Local energies of the pair of XX chains with Ising rungs

Each cell n ∈ ℤ has two spins ½, with Pauli matrices (Xₙ, Yₙ, Zₙ) and (X′ₙ, Y′ₙ, Z′ₙ), and

H = Σₙ [XₙXₙ₊₁ + YₙYₙ₊₁ + X′ₙX′ₙ₊₁ + Y′ₙY′ₙ₊₁ + ZₙZ′ₙ].

Bound the ground-state energy per cell, e, by Barta's inequality with Jastrow functions.

Bounds are rounded outwards (lower ones down, upper ones and ⟨H⟩ up). Gaps come from the printed bounds.

Turning sites 1, 1′, 3, 3′, … by π about z leaves no positive off-diagonal element. The ground state is then nonnegative, so for any ψ > 0, e is an average of the local energy Hψ/ψ per cell over configurations, and at least its minimum. A pattern lists the sites in the order 1, 1′, 2, … and repeats.

For ψ = 1 the local energy is 1 on ↑↑, −1 on ↑↓, −2 on ↑↑↑↓, −3 on ↑↑↓↓, −5 on ↑↓↓↑ and −11/3 on ↑↓↑↓↓↑, and a search of all patterns finds nothing lower than −5.

For ψ = Πₙ u^((1/2) ZₙZ′ₙ) v^((1/2) Z′ₙZₙ₊₁), lowering Zₙ and raising Zₙ₊₁ multiplies ψ by u^(−Z′ₙ + Z′ₙ₊₁) v^(−Z′ₙ₋₁ + Z′ₙ); lowering Z′ₙ and raising Z′ₙ₊₁, by u^(−Zₙ + Zₙ₊₁) v^(−Zₙ₊₁ + Zₙ₊₂) (with the values before the move).

pattern | local energy | at u = 15/16, v = 16/15
↑↑ | 1 | 1.0000
↑↓ | −1 | −1.0000
↑↑↑↓ | −2 | −2.0000
↑↑↓↓ | 1 − 4u⁻²v² | −4.1782
↑↓↓↑ | −1 − 4u²v⁻² | −4.0899
↑↓↑↓↓↑ | −1 − (4/3)(u²v⁻² + u²) | −3.2018

Each piece of the local energy depends on at most five consecutive spins, so a configuration is a path through overlapping words, and the lowest is a cycle. The table shows a few, including the lowest from a search of them all, the pattern ↑↑↓↓, so e ≥ −4.1782.

For ψ = Πₙ u^((1/2) (ZₙZ′ₙ + ZₙZₙ₊₁ + Z′ₙZ′ₙ₊₁)), lowering Zₙ and raising Zₙ₊₁ multiplies ψ by u^(−Zₙ₋₁ − Z′ₙ + Z′ₙ₊₁ + Zₙ₊₂); lowering Z′ₙ and raising Z′ₙ₊₁, by u^(−Z′ₙ₋₁ − Zₙ + Zₙ₊₁ + Z′ₙ₊₂).

pattern | local energy | at u = 11/13
↑↑ | 1 | 1.0000
↑↓ | −1 | −1.0000
↑↑↑↓ | −2u² | −1.4320
↑↑↓↓ | −3 | −3.0000
↑↓↓↑ | −1 − 4u⁴ | −3.0505
↑↓↑↓↓↑ | −1 − (8/3)u² | −2.9093
↑↑↑↑↓↓↓↓ | 1 − 2u⁻⁴ | −2.9015

With words of seven spins, the search finds no cycle below the pattern ↑↓↓↑, so e ≥ −3.0505.

A matrix-product state of bond dimension 32 gives e ≤ −2.686. Each row below optimizes one factor for every product of z components of its type and of even degree. Distances count places in the order above. The factors printed above were simplified, so a row of the same type can do better. A gap is the distance to −2.686 as a fraction of |e| ≈ 2.686.

products | factors | e ≥ | gap | some lowest patterns | ⟨H⟩ in ψ | time
pairs, distance ≤ 1 | 2 | −4.124 | 54% | ↑↑↓↓, ↑↓↓↑ | −2.046 | 0.01 s
pairs, distance ≤ 2 | 4 | −3.00001 | 12% | ↑↑↓↓, ↑↓↓↑, ↑↑↑↑↓↓↓↓ | −2.382 | 0.02 s
pairs, distance ≤ 3 | 6 | −3.00001 | 12% | ↑↑↓↓, ↑↓↓↑, ↑↑↑↑↓↓↓↓ | −2.382 | 0.01 s
pairs, distance ≤ 4 | 8 | −3.00001 | 12% | ↑↑↓↓, ↑↓↓↑, ↑↑↑↑↓↓↓↓ | −2.333 | 0.07 s
pairs, distance ≤ 5 | 10 | −3.00001 | 12% | ↑↑↓↓, ↑↓↓↑, ↑↑↑↑↓↓↓↓ | −2.333 | 0.1 s
pairs, distance ≤ 6 | 12 | −2.887 | 7.5% | ↑↑↓↓, ↑↓↓↑, ↑↑↑↑↓↓↓↓ | not computed | 0.7 s
degree ≤ 4, distance ≤ 3 | 8 | −2.967 | 10% | ↑↑↓↓, ↑↓↓↑, ↑↑↓↑↓↓ | −2.391 | 0.04 s
degree ≤ 4, distance ≤ 4 | 16 | −2.962 | 10% | ↑↑↓↓, ↑↓↓↑, ↑↑↑↑↓↓↓↓ | −2.339 | 0.1 s

So local energies and that state give −2.887 ≤ e ≤ −2.686. The lower bound comes from the optimized factors of the row “pairs, distance ≤ 6”, by a separate certificate that is not printed. For comparison, locally translation-invariant density matrices on eight spins give e ≥ −2.962 (0.9 s), a gap of 0.276, which is 1.4 times wider than the 0.201 of local energies.